Mean-field theory and entanglement in the XY model on a bow tie

Each site has a spin ½ with Pauli matrices X, Y, Z, and a string is a product of these. Is the lowest energy of a product of single-site states also a lower bound on the lowest eigenvalue E₀?
  (a) H = −2X₁X₂ − 4X₁X₃ − 4X₂X₃ − 4X₃X₄ − 4X₃X₅ − 2X₄X₅ − 3Y₁Y₂ − 2Y₁Y₃ − 2Y₂Y₃ − 2Y₃Y₄ − 2Y₃Y₅ − 3Y₄Y₅
  (b) H = −2X₁X₂ − 2X₁X₃ − 2X₂X₃ − 2X₃X₄ − 2X₃X₅ − 2X₄X₅ − Y₁Y₂ − 3Y₁Y₃ − 3Y₂Y₃ − 3Y₃Y₄ − 3Y₃Y₅ − Y₄Y₅

Bounds are rounded outwards (lower ones down, upper ones up). Percentages come from the rounded numbers as printed.

(a) Such a product, with Bloch vectors (xᵢ, yᵢ, zᵢ), has the energy E = −2x₁x₂ − 4x₁x₃ − 4x₂x₃ − 4x₃x₄ − 4x₃x₅ − 2x₄x₅ − 3y₁y₂ − 2y₁y₃ − 2y₂y₃ − 2y₃y₄ − 2y₃y₅ − 3y₄y₅. Each vector has length at most 1, so with one Lagrange multiplier for each site,
  L = 6(x₁² + y₁²) + 6(x₂² + y₂²) + 16(x₃² + y₃²) + 6(x₄² + y₄²) + 6(x₅² + y₅²) ≤ 40,
and completing the squares gives
  2E + L = (2/3)(3x₁ − x₂ − 2x₃)² + (16/3)(x₂ − x₃)² + 2(2x₃ − x₄ − x₅)² + 4(x₄ − x₅)² + (1/6)(6y₁ − 3y₂ − 2y₃)² + (1/2)(3y₂ − 2y₃)² + (1/6)(−2y₃ + 6y₄ − 3y₅)² + (1/2)(−2y₃ + 3y₅)² + (32/3)y₃².
So every product of single-site states, and every mixture of them, has E ≥ −20.

Now allow entanglement, and take these blocks side by side (unnormalized, with Z = 1 on ↑):
  2|↑↑⟩ − 3|↑↓⟩ − 3|↓↑⟩ + 2|↓↓⟩ on sites 1 and 2, with ⟨X₁⟩ = ⟨X₂⟩ = −12/13, ⟨Y₁⟩ = ⟨Y₂⟩ = 0, ⟨X₁X₂⟩ = 1, ⟨Y₁Y₂⟩ = 5/13
  3|↑↑↑⟩ − 6|↑↑↓⟩ − 6|↑↓↑⟩ + 5|↑↓↓⟩ − 5|↓↑↑⟩ + 6|↓↑↓⟩ + 6|↓↓↑⟩ − 3|↓↓↓⟩ on sites 3, 4 and 5, with ⟨X₃⟩ = −51/53, ⟨Y₃⟩ = 0, ⟨X₃X₄⟩ = ⟨X₃X₅⟩ = 48/53, ⟨Y₃Y₄⟩ = ⟨Y₃Y₅⟩ = 12/53, ⟨X₄X₅⟩ = 51/53, ⟨Y₄Y₅⟩ = 21/53
A term's mean is the product of its parts' means in the blocks. This gives ⟨H⟩ = −2 − 4·(−12/13)·(−51/53) − 4·(−12/13)·(−51/53) − 4·(48/53) − 4·(48/53) − 2·(51/53) − 3·(5/13) − 2·(12/53) − 2·(12/53) − 3·(21/53) ≤ −21.5239. That is 7.6% deeper than the bound on products. So mean-field theory gives no lower bound, and every ground state is entangled.

On any set of mutually anticommuting strings P, Σ⟨P⟩² ≤ 1, because the operator Σ⟨P⟩P has the mean Σ⟨P⟩² and squares to that same number. These inequalities can be added with weights. The weighted sets
  4 × {X₁X₃, Y₁Y₂}
  3 × {X₂X₃, Y₁Y₃}
  2 × {X₁X₂, Y₂Y₃}
  1 × {X₃X₄, Y₂Y₃}
  1 × {X₂X₃, Y₃Y₄}
  2 × {X₃X₅, Y₃Y₄}
  1 × {X₃X₄, Y₃Y₅}
  2 × {X₄X₅, Y₃Y₅}
  2 × {X₃X₄, Y₄Y₅}
  2 × {X₃X₅, Y₄Y₅}
add up to 2⟨X₁X₂⟩² + 4⟨X₁X₃⟩² + 4⟨X₂X₃⟩² + 4⟨X₃X₄⟩² + 4⟨X₃X₅⟩² + 2⟨X₄X₅⟩² + 4⟨Y₁Y₂⟩² + 3⟨Y₁Y₃⟩² + 3⟨Y₂Y₃⟩² + 3⟨Y₃Y₄⟩² + 3⟨Y₃Y₅⟩² + 4⟨Y₄Y₅⟩² ≤ 20. By Cauchy–Schwarz, with each squared coupling divided by its coefficient in that sum,
  ⟨H⟩² ≤ 20·(4/2 + 16/4 + 16/4 + 16/4 + 16/4 + 4/2 + 9/4 + 4/3 + 4/3 + 4/3 + 4/3 + 9/4) = 1790/3,
so all states have ⟨H⟩ ≥ −24.4268.

Hence −24.4268 ≤ E₀ ≤ −21.5239, a gap of 13% of the trial energy's depth below the spectrum's mean (at 0). Numerically (uncertified) E₀ ≈ −22.1591, so the lower bound has 78% of the slack.

(b) Here E = −2x₁x₂ − 2x₁x₃ − 2x₂x₃ − 2x₃x₄ − 2x₃x₅ − 2x₄x₅ − y₁y₂ − 3y₁y₃ − 3y₂y₃ − 3y₃y₄ − 3y₃y₅ − y₄y₅. With
  L = 4(x₁² + y₁²) + 4(x₂² + y₂²) + 12(x₃² + y₃²) + 4(x₄² + y₄²) + 4(x₅² + y₅²) ≤ 28,
we have
  2E + L = (2x₁ − x₂ − x₃)² + 3(x₂ − x₃)² + (−x₃ + 2x₄ − x₅)² + 3(−x₃ + x₅)² + 4x₃² + (1/4)(4y₁ − y₂ − 3y₃)² + (15/4)(y₂ − y₃)² + (3/2)(2y₃ − y₄ − y₅)² + (5/2)(y₄ − y₅)².
So every product of single-site states has E ≥ −14.

Now allow entanglement, and take these blocks side by side:
  2i|↑↑⟩ + 3|↑↓⟩ + 3|↓↑⟩ − 2i|↓↓⟩ on sites 1 and 2, with ⟨X₁⟩ = ⟨X₂⟩ = 0, ⟨Y₁⟩ = ⟨Y₂⟩ = −12/13, ⟨X₁X₂⟩ = 5/13, ⟨Y₁Y₂⟩ = 1
  i|↑↑↑⟩ + 2|↑↑↓⟩ + 2|↑↓↑⟩ − 2i|↑↓↓⟩ + 2|↓↑↑⟩ − 2i|↓↑↓⟩ − 2i|↓↓↑⟩ − |↓↓↓⟩ on sites 3, 4 and 5, with ⟨X₃⟩ = 0, ⟨Y₃⟩ = −12/13, ⟨X₃X₄⟩ = ⟨X₃X₅⟩ = ⟨X₄X₅⟩ = 4/13, ⟨Y₃Y₄⟩ = ⟨Y₃Y₅⟩ = ⟨Y₄Y₅⟩ = 12/13
This gives ⟨H⟩ = −2·(5/13) − 2·(4/13) − 2·(4/13) − 2·(4/13) − 1 − 3·(−12/13)·(−12/13) − 3·(−12/13)·(−12/13) − 3·(12/13) − 3·(12/13) − 12/13 = −2567/169 ≤ −15.1893. That is 8.5% deeper than the bound on products, so the ground state is entangled.

The weighted sets
  2 × {X₁X₃, Y₁Y₂}
  1 × {X₁X₂, Y₁Y₃}
  4 × {X₂X₃, Y₁Y₃}
  3 × {X₁X₂, Y₂Y₃}
  2 × {X₃X₄, Y₂Y₃}
  2 × {X₁X₃, Y₃Y₄}
  3 × {X₃X₅, Y₃Y₄}
  1 × {X₃X₄, Y₃Y₅}
  4 × {X₄X₅, Y₃Y₅}
  1 × {X₃X₄, Y₄Y₅}
  1 × {X₃X₅, Y₄Y₅}
add up to 4⟨X₁X₂⟩² + 4⟨X₁X₃⟩² + 4⟨X₂X₃⟩² + 4⟨X₃X₄⟩² + 4⟨X₃X₅⟩² + 4⟨X₄X₅⟩² + 2⟨Y₁Y₂⟩² + 5⟨Y₁Y₃⟩² + 5⟨Y₂Y₃⟩² + 5⟨Y₃Y₄⟩² + 5⟨Y₃Y₅⟩² + 2⟨Y₄Y₅⟩² ≤ 24. By Cauchy–Schwarz,
  ⟨H⟩² ≤ 24·(4/4 + 4/4 + 4/4 + 4/4 + 4/4 + 4/4 + 1/2 + 9/5 + 9/5 + 9/5 + 9/5 + 1/2) = 1704/5,
so all states have ⟨H⟩ ≥ −18.4608.

Hence −18.4608 ≤ E₀ ≤ −15.1893, a gap of 22% of the trial energy's depth below the spectrum's mean (at 0). Numerically E₀ ≈ −16.2211, so the lower bound has 68% of the slack.